Quenched free energy of a disordered three-leg Ising ladder

Ising spins ± sit on an infinite three-leg ladder. A step adds a row of three, with weight x for each equal pair along a leg, u if its first two spins are equal and v if its last two are. Steps are independently of type A with (x, u) = (4, 6) or B with (x, u) = (3, 4), equally likely, and v = 1 throughout. Bound γ = lim ⟨ln Z⟩/N = −βf per step.

Bounds are rounded outwards (lower ones down, upper ones up), as are the least and greatest ratios below. Gaps come from the printed numbers.

The state is the last row up to reversal of all spins, +++, ++−, +−− or +−+. From the old state (row) to the new (column), the transfer matrices are A = [390 120 20 20; 120 390 20 20; 120 120 65 20; 120 120 20 65] and B = [112 48 12 12; 48 112 12 12; 48 48 28 12; 48 48 12 28].

By Jensen, averaging Z itself bounds γ from above: (1/2)A + (1/2)B = [502 168 32 32; 168 502 32 32; 168 168 93 32; 168 168 32 93]/2 has top eigenvalue (795 + √383041)/4 ≈ 353.4758, so γ ≤ 5.8679. Multiplying each type's matrix by some c > 0 only adds ⟨ln c⟩ to γ, but can improve this annealed bound (Morita). Annealing shifts the types' frequencies to 0.751 and 0.249, and c = (1, 3) counters that. It gives [726 264 56 56; 264 726 56 56; 264 264 149 56; 264 264 56 149]/2, with eigenvalue (1195 + √852769)/4 ≈ 529.6137, and subtracting (1/2) ln 3 leaves γ ≤ 5.7229. Such weights on runs of 2, 3 and 4 steps give 5.7228387, 5.7228387 and 5.7228387. From below, ln Z is convex in the entries' logarithms, so each entry may be replaced by its geometric mean: [208.9976 75.89466 15.49193 15.49193; 75.89466 208.9976 15.49193 15.49193; 75.89466 75.89466 42.66146 15.49193; 75.89466 75.89466 15.49193 42.66146] has eigenvalue 304.0206, and γ ≥ 5.7170.

End the product of matrices with the column e = (3, 3, 2, 2), which doesn't change γ. A step M after the k steps W multiplies Z by a weighted mean of the ratios of WMe's components to We's, whatever came earlier. So the mean logarithms of the least and greatest ratio bound γ.
k = 0: Ae = (1610, 1610, 890, 890): 445 to 1610/3; Be = (528, 528, 368, 368): 176 to 184. So (1/2) ln 445 + (1/2) ln 176 ≤ γ ≤ (1/2) ln(1610/3) + (1/2) ln 184, or 5.634 ≤ γ ≤ 5.751.
k = 1: AAe = (856700, 856700, 462050, 462050): 519.157 to 532.112; ABe = (284000, 284000, 158000, 158000): 176.397 to 177.529; BAe = (278960, 278960, 190160, 190160): 516.739 to 1585/3; BBe = (93312, 93312, 65408, 65408): 1944/11 to 4088/23. The unrounded ratios give (1/4) ln(46205/89) + (1/4) ln(28400/161) + (1/4) ln(11885/23) + (1/4) ln(1944/11) ≤ γ ≤ (1/4) ln(85670/161) + (1/4) ln(15800/89) + (1/4) ln(1585/3) + (1/4) ln(4088/23), or 5.711 ≤ γ ≤ 5.727.
k = 2: AAAe = (455399000, 455399000, 244882250, 244882250): 529.990 to 531.574; AABe = (151160000, 151160000, 81590000, 81590000): 176.444 to 176.583; ABAe = (149876000, 149876000, 83114000, 83114000): 526.037 to 527.733; ABBe = (50205440, 50205440, 27954560, 27954560): 176.779 to 176.928; BAAe = (148161200, 148161200, 100725200, 100725200): 529.686 to 531.120; BABe = (49232000, 49232000, 33584000, 33584000): 176.484 to 176.610; BBAe = (49197440, 49197440, 34386560, 34386560): 525.724 to 527.236; BBBe = (16499712, 16499712, 11574272, 11574272): 176.823 to 176.955. The unrounded ratios give 5.7214 ≤ γ ≤ 5.7234.

Gaps are relative to the plain annealed bound's excess over the last row's midpoint, 0.145.
k | sequences | γ ≥ | γ ≤ | gap | time
2 | 8 | 5.7214 | 5.7234 | 1.4% | <0.01 s
3 | 16 | 5.72266 | 5.72290 | 0.17% | <0.01 s
4 | 32 | 5.722816 | 5.722847 | 0.021% | <0.01 s
5 | 64 | 5.7228358 | 5.7228396 | 0.0026% | <0.01 s
6 | 128 | 5.72283830 | 5.72283877 | 0.00032% | <0.01 s

The periodic chain AB = [51360 34080 6920 6920; 34080 51360 6920 6920; 23280 23280 4940 4220; 23280 23280 4220 4940] grows at 5.7208 per step, below γ. Long pure stretches, with eigenvalues (595 + 5√8761)/2 and 100 + 12√41, give 5.7255, above γ.